Ising model on the stuffed kagome lattice, with J₁, J₁′, J₂′, J₃″ and h

The infinite stuffed kagome lattice consists of the integer points (x, y), of type A where x and y are both even and B elsewhere, with metric R² = x² + xy + y². Each site has a spin σ = ±1, and H = Σ J σᵢσⱼ − Σ h σᵢ, counting each pair once, with couplings labelled by symmetry class.

class | R² | example | pairs per site
1 | 1 | (0,0) to (1,0), A–B | 3/2
1′ | 1 | (1,0) to (0,1), B–B | 3/2
2′ | 3 | (−1,0) to (0,1), B–B | 3/2
3″ | 4 | (−1,0) to (1,0), B–B, ends share 1 class-1 neighbour | 3/4

Bound the ground-state energy per site, E₀, for (J₁, J₁′, J₂′, J₃″, h) = (4, 4, −1, −1, 1), (−6, −5, 6, 2, 3), (20, 7, 4, 22, 9), (5, 4, 3, 1, 11), (5, 4, 5, 5, 1) and (5, 1, 2, 1, 1).

With spatial averages M = ⟨σ⟩ and C = ⟨σᵢσⱼ⟩, the energy per site is E = (3/2)J₁C₁ + (3/2)J₁′C₁′ + (3/2)J₂′C₂′ + (3/4)J₃″C₃″ − (1/4)hM_A − (3/4)hM_B. An inequality that holds in every state of a small cluster can be averaged over all the cluster's symmetry images. That makes it a linear constraint on these moments in any configuration, periodic or not. Below, a, b, c, … are the values on a cluster's sites, in order, and brackets give the classes of their pairs. Each step adds a constraint that the last optimum violates, and minimizes E again. The steps were picked from a wider search, with the final certificate known.

For (4, 4, −1, −1, 1), E = −(1/4)M_A − (3/4)M_B + 6C₁ + 6C₁′ − (3/2)C₂′ − (3/4)C₃″. Term by term, E ≥ −61/4 at the moments (M_A, M_B, C₁, C₁′, C₂′, C₃″) = (1, 1, −1, −1, 1, 1).
On the pair a (1,0), b (0,1) [types BB; in class 1′], L₁ = ⟨(1−a)(1−b)⟩ = 1 − 2M_B + C₁′ ≥ 0. It was −2 at the last optimum; now linear programming gives E ≥ −29/2 at (1, 0, −1, −1, 1, 1).
On (0,0), (1,0) [types AB; in class 1], L₂ = ⟨(1−a)(1−b)⟩ = 1 − M_A − M_B + C₁ ≥ 0. It was −1; now E ≥ −57/4 at (0, 0, −1, −1, 1, 1).
On the equilateral triangle a (0,0), b (1,0), c (0,1) [types ABB; ab, ac in class 1; bc in 1′], ⟨(a+b+c)²⟩ = 3 + 4C₁ + 2C₁′ ≥ 1, as the sum is odd, so L₃ = 1 + 2C₁ + C₁′ ≥ 0. It was −2; now E ≥ −17/2 at (1, 0, 0, −1, 1, 1).
On (1,0), (0,1), (1,1) [types BBB; all pairs in class 1′], (a+b+c)² ≥ 1 gives L₄ = 1 + 3C₁′ ≥ 0. It was −2; now E ≥ −79/12 at (1/3, 1/3, −1/3, −1/3, 1, 1).
On (−1,0), (1,0), (0,1) [types BBB; bc in 1′; ac in 2′; ab in 3″], (b+c−a)² ≥ 1 gives L₅ = 1 + C₁′ − C₂′ − C₃″ ≥ 0. It was −4/3; now E ≥ −67/12 at (1/3, 1/3, −1/3, −1/3, 1, −1/3).
The certificate is E + 67/12 = (1/4)L₁ + (1/4)L₂ + (23/8)L₃ + (17/24)L₄ + (3/4)L₅ + (3/4)(1 − C₂′), in which no term is negative. From above, a search of periodic cells suggests σ = −1 only where x − y ≡ 0 mod 3 (12-site √3×√3 cell). Per cell 12 of 18, 12 of 18, 0 of 18 and 6 of 9 pairs are antiparallel, which matches the optimum, so E₀ = −67/12.
Relative to the ordering energy (a uniformly random configuration’s energy minus this one’s), 67/12, the gap went 173%, 160%, 155%, 52%, 18%, 0, and dropping one constraint reopens it to 6.0% (L₁), 3.0% (L₂), 69% (L₃), 25% (L₄) or 18% (L₅). For general couplings the multipliers are h/4 on L₁, h/4 on L₂, (6J₁ − h)/8 on L₃, (12J₁′ + 6J₃″ − 6J₁ − h)/24 on L₄, −3J₃″/4 on L₅ and (3J₃″ − 6J₂′)/4 on (1 − C₂′). Varying h alone, the proof holds for 0 ≤ h ≤ 18. Above 18 the structure is beaten by σ = −1 on type A and σ = +1 on type B, with moments (−1, 1, −1, 1, 1, 1).

For (−6, −5, 6, 2, 3), E = −(3/4)M_A − (9/4)M_B − 9C₁ − (15/2)C₁′ + 9C₂′ + (3/2)C₃″. With L₁ to L₅, E ≥ −30 at (1, 1, 1, 1, −1, −1).
On (−1,0), (1,0) [types BB; in class 3″], L₆ = ⟨(1−a)(1−b)⟩ = 1 − 2M_B + C₃″ ≥ 0. It was −2; now E ≥ −111/4 at (1, 0, 1, 1, −1, −1).
On the sites of L₂, L₇ = ⟨(1−a)(1+b)⟩ = 1 − M_A + M_B − C₁ ≥ 0. It was −1; now E ≥ −27 at (1, 1, 1, 1, −1, 1).
On (−1,0), (0,0), (0,1) [types BAB; ab, bc in 1; ac in 2′], (a−b+c)² ≥ 1 gives L₈ = 1 − 2C₁ + C₂′ ≥ 0. It was −2; now E ≥ −75/4 at (1, 0, 0, 1, −1, −1).
On (1,0), (−1,1), (0,1) [types BBB; ac, bc in 1′; ab in 2′], (a+b−c)² ≥ 1 gives L₉ = 1 − 2C₁′ + C₂′ ≥ 0. It was −2; now E ≥ −45/4 at (1, 0, 0, 0, −1, −1).
On (1,−1), (−1,0), (0,1) [types BBB; all pairs in class 2′], (a+b+c)² ≥ 1 gives L₁₀ = 1 + 3C₂′ ≥ 0. It was −2; now E ≥ −21/2 at (1, 1/3, 1/3, 1/3, −1/3, −1/3).
The certificate is E + 21/2 = (3/2)L₆ + (3/4)L₇ + (33/8)L₈ + (15/4)L₉ + (3/8)L₁₀. Take σ = −1 only where y ≡ 1 mod 4 (8-site cell). Per cell 4 of 12, 4 of 12, 8 of 12 and 4 of 6 pairs are antiparallel, which matches the optimum, so E₀ = −21/2.
Relative to the ordering energy, 21/2, the gap went 186%, 164%, 157%, 79%, 7.1%, 0, and dropping one constraint reopens it to 14% (L₆), 2.4% (L₇), 52% (L₈), 48% (L₉) or 7.1% (L₁₀). The simpler choice of σ = +1 everywhere has moments (1, 1, 1, 1, 1, 1), so the certificate's nonzero term is L₁₀ = 4, and it lies (3/8)·4 = 3/2 above the lower bound.

For (20, 7, 4, 22, 9), E = −(9/4)M_A − (27/4)M_B + 30C₁ + (21/2)C₁′ + 6C₂′ + (33/2)C₃″. With L₁ to L₁₀, E ≥ −143/4 at (1/3, 0, −2/3, 1/3, −1/3, −1).
On (−1,0), (0,0), (1,0) [types BAB; ab, bc in 1; ac in 3″], (a+b+c)² ≥ 1 gives L₁₁ = 1 + 2C₁ + C₃″ ≥ 0. It was −4/3; now E ≥ −97/4 at (1, 0, 0, −1/3, −1/3, −1).
On the sites of L₅, (a+b+c)² ≥ 1 gives L₁₂ = 1 + C₁′ + C₂′ + C₃″ ≥ 0. It was −2/3; now E ≥ −24 at (1/3, 1/3, −1/3, −1/3, −1/3, −1/3).
On a (−1,0), b (0,0), c (1,0), d (0,1) [types BABB; ab, bc, bd in 1; cd in 1′; ad in 2′; ac in 3″], ⟨(a+b+c+d−1)²⟩ = 5 − 2M_A − 6M_B + 6C₁ + 2C₁′ + 2C₂′ + 2C₃″ ≥ 1, so L₁₃ = 2 − M_A − 3M_B + 3C₁ + C₁′ + C₂′ + C₃″ ≥ 0. It was −4/3; now E ≥ −21 at (1, −1/3, −1/3, −1/3, −1/3, −1/3).
On a (0,−1), b (−1,0), c (0,0), d (1,0), e (0,1) [types BBABB; ac, bc, cd, ce in 1; ab, de in 1′; ad, be in 2′; ae, bd in 3″], ⟨(a+b+c+d+e)²⟩ = 5 + 8C₁ + 4C₁′ + 4C₂′ + 4C₃″ ≥ 1, so L₁₄ = 1 + 2C₁ + C₁′ + C₂′ + C₃″ ≥ 0. It was −2/3; now E ≥ −81/4 at (1, 0, 0, −1/3, 1/3, −1).
The certificate is E + 81/4 = (3/2)L₄ + (63/8)L₁₁ + (9/4)L₁₃ + (15/4)L₁₄ + (21/8)(1 + C₃″). Take σ = −1 only at (3,0), (0,1), (1,1), (3,1), (1,2), (2,3), with periods (4,0), (0,4) (16-site 2×2 cell). Per cell 12 of 24, 16 of 24, 8 of 24 and 12 of 12 pairs are antiparallel, which matches the optimum, so E₀ = −81/4.
Relative to the ordering energy, 81/4, the gap went 77%, 20%, 19%, 3.7%, 0, and dropping one constraint reopens it to 15% (L₄), 48% (L₁₁) or 3.7% (L₁₄). Dropping just L₁₃ costs nothing. For general couplings the multipliers are (J₁′ − J₂′)/2 on L₄, (6J₁ − 12J₂′ − h)/8 on L₁₁, h/4 on L₁₃, (6J₂′ − h)/4 on L₁₄, 0 on (1 − M_A) and (6J₃″ + h − 6J₁)/8 on (1 + C₃″). Varying h alone, the proof holds for 0 ≤ h ≤ 24.

For (5, 4, 3, 1, 11), E = −(11/4)M_A − (33/4)M_B + (15/2)C₁ + 6C₁′ + (9/2)C₂′ + (3/4)C₃″. With L₁ to L₁₄, E ≥ −107/12 at (1/3, 1/3, −1/3, −1/3, −1/3, 1).
On the rhombus a (0,0), b (1,0), c (−1,1), d (0,1) [types ABBB; ab, ac, ad in 1; bd, cd in 1′; bc in 2′], ⟨(a+b+c+d−1)²⟩ = 5 − 2M_A − 6M_B + 6C₁ + 4C₁′ + 2C₂′ ≥ 1, so L₁₅ = 2 − M_A − 3M_B + 3C₁ + 2C₁′ + C₂′ ≥ 0. It was −4/3; now E ≥ −27/4 at (1, 1/3, 1/3, −1/3, −1/3, −1/3).
On a (0,−1), b (−1,0), c (1,0), d (−1,1), e (0,1) [types BBBBB; ab, bd, ce, de in 1′; ac, ad, be, cd in 2′; ae, bc in 3″], ⟨(a+b+c+d+e)²⟩ = 5 + 8C₁′ + 8C₂′ + 4C₃″ ≥ 1, so L₁₆ = 1 + 2C₁′ + 2C₂′ + C₃″ ≥ 0. It was −2/3; now E ≥ −115/18 at (7/9, 4/9, 2/9, −1/9, −1/3, −1/9).
On the centred triangle a (1,−1), b (−1,0), c (0,0), d (0,1) [types BBAB; ac, bc, cd in 1; ab, ad, bd in 2′], ⟨(a+b+c+d−1)²⟩ = 5 − 2M_A − 6M_B + 6C₁ + 6C₂′ ≥ 1, so L₁₇ = 2 − M_A − 3M_B + 3C₁ + 3C₂′ ≥ 0. It was −4/9; now E ≥ −25/4 at (1, 1/3, 1/3, −1/3, −1/3, 1/3).
On the regular hexagon a (0,−1), b (1,−1), c (−1,0), d (1,0), e (−1,1), f (0,1) [types BBBBBB; ab, ac, bd, ce, df, ef in 1′; ad, ae, bc, bf, cf, de in 2′; af, be, cd in 3″], ⟨(a+b+c+d+e+f−1)²⟩ = 7 − 12M_B + 12C₁′ + 12C₂′ + 6C₃″ ≥ 1, so L₁₈ = 1 − 2M_B + 2C₁′ + 2C₂′ + C₃″ ≥ 0. It was −2/3; now E ≥ −6 at (1, 0, 0, −1/3, −1/3, 1/3).
The certificate is E + 6 = (3/8)L₂ + (1/8)L₄ + (33/16)L₁₅ + (3/8)L₁₆ + (5/16)L₁₇ + (3/8)L₁₈. Take σ = −1 only at (0,1), (1,1), (1,3), with periods (2,0), (−2,4) (8-site cell). Per cell 6 of 12, 8 of 12, 8 of 12 and 2 of 6 pairs are antiparallel, which matches the optimum, so E₀ = −6.
Relative to the ordering energy, 6, the gap went 49%, 13%, 6.5%, 4.2%, 0, and dropping one constraint reopens it to 21% (L₁₅), 2.1% (L₁₆), 0.93% (L₁₇) or 4.2% (L₁₈). Dropping just L₂ or L₄ costs nothing. As C₂′ = −1/3 + (1/3)L₄ − (1/2)L₁₅ + (1/2)L₁₇, any configuration within ε of E₀ has −1/3 − (8/33)ε ≤ C₂′ ≤ −1/3 + (8/3)ε.

For (5, 4, 5, 5, 1), E = −(1/4)M_A − (3/4)M_B + (15/2)C₁ + 6C₁′ + (15/2)C₂′ + (15/4)C₃″. With L₁ to L₁₈, E ≥ −23/4 at (1, −1/3, −1/3, −1/3, −1/3, 1/3).
On the centred hexagon a (0,−1), b (1,−1), c (−1,0), d (0,0), e (1,0), f (−1,1), g (0,1) [types BBBABBB; ad, bd, cd, de, df, dg in 1; ab, ac, be, cf, eg, fg in 1′; ae, af, bc, bg, cg, ef in 2′; ag, bf, ce in 3″], ⟨(a+b+c+d+e+f+g)²⟩ = 7 + 12C₁ + 12C₁′ + 12C₂′ + 6C₃″ ≥ 1, so L₁₉ = 1 + 2C₁ + 2C₁′ + 2C₂′ + C₃″ ≥ 0. It was −2/3; now E ≥ −9/2 at (1, 0, 0, 1/3, −1/3, −1).
The certificate is E + 9/2 = (3/16)L₂ + (7/16)L₁₀ + (3/4)L₁₁ + (1/16)L₁₇ + (3/16)L₁₈ + (45/16)L₁₉. Take σ = −1 only at (1,0), (0,1), (1,1), (2,1), (3,1), (3,2), with periods (4,0), (0,4) (16-site 2×2 cell). Per cell 12 of 24, 8 of 24, 16 of 24 and 12 of 12 pairs are antiparallel, which matches the optimum, so E₀ = −9/2.
Relative to the ordering energy, 9/2, the gap went 28%, 0, and dropping one constraint reopens it to 28% (L₁₉). Dropping just L₂, L₁₀, L₁₁, L₁₇ or L₁₈ costs nothing. For general couplings the multipliers are (6J₃″ + 3h − 6J₁)/16 on L₂, (8J₂′ + 6J₃″ − 6J₁ − 8J₁′ − h)/16 on L₁₀, (3J₃″ − 3J₁′)/4 on L₁₁, (6J₁ − 6J₃″ + h)/16 on L₁₇, (6J₃″ + 3h − 6J₁)/16 on L₁₈ and (6J₁ + 12J₁′ − 6J₃″ − 3h)/16 on L₁₉. Varying h alone, the proof holds for 0 ≤ h ≤ 8.

For (5, 1, 2, 1, 1), E = −(1/4)M_A − (3/4)M_B + (15/2)C₁ + (3/2)C₁′ + 3C₂′ + (3/4)C₃″. With L₁ to L₁₉, E ≥ −5 at (1, −2/3, −2/3, 1/3, −1/3, 1/3).
On the sites of L₈, (a+b+c)² ≥ 1 gives L₂₀ = 1 + 2C₁ + C₂′ ≥ 0. It was −2/3; now E ≥ −31/8 at (1/2, 0, −1/2, 0, 0, 0).
On the sites of L₁₉, ⟨(a+b+c+3d+e+f+g)²⟩ = 15 + 36C₁ + 12C₁′ + 12C₂′ + 6C₃″ ≥ 1, so L₂₁ = 7 + 18C₁ + 6C₁′ + 6C₂′ + 3C₃″ ≥ 0. It was −2; now E ≥ −7/2 at (0, 1/3, −2/3, 1/3, 1/3, 1/3).
The certificate is E + 7/2 = (3/8)L₃ + (3/16)L₁₁ + (1/4)L₁₇ + (9/8)L₂₀ + (3/16)L₂₁. Take σ = −1 only at (0,0), (0,1), (0,2), with periods (2,0), (−2,4) (8-site cell). Per cell 10 of 12, 4 of 12, 4 of 12 and 2 of 6 pairs are antiparallel, and the moments are (−1, 2/3, −2/3, 1/3, 1/3, 1/3), so E₀ = −7/2.
Relative to the ordering energy, 7/2, the gap went 43%, 11%, 0, and dropping one constraint reopens it to 12% (L₂₀) or 11% (L₂₁). Dropping just L₃, L₁₁ or L₁₇ costs nothing. The simpler choice of σ = −1 only where y ≡ 0 mod 2 (4-site cell) has moments (−1, 1/3, −1/3, −1/3, −1/3, 1), so the certificate's nonzero term is L₁₁ = 4/3, and it lies (3/16)·(4/3) = 1/4 above the lower bound.

The searches whose results were kept took 0.6 s.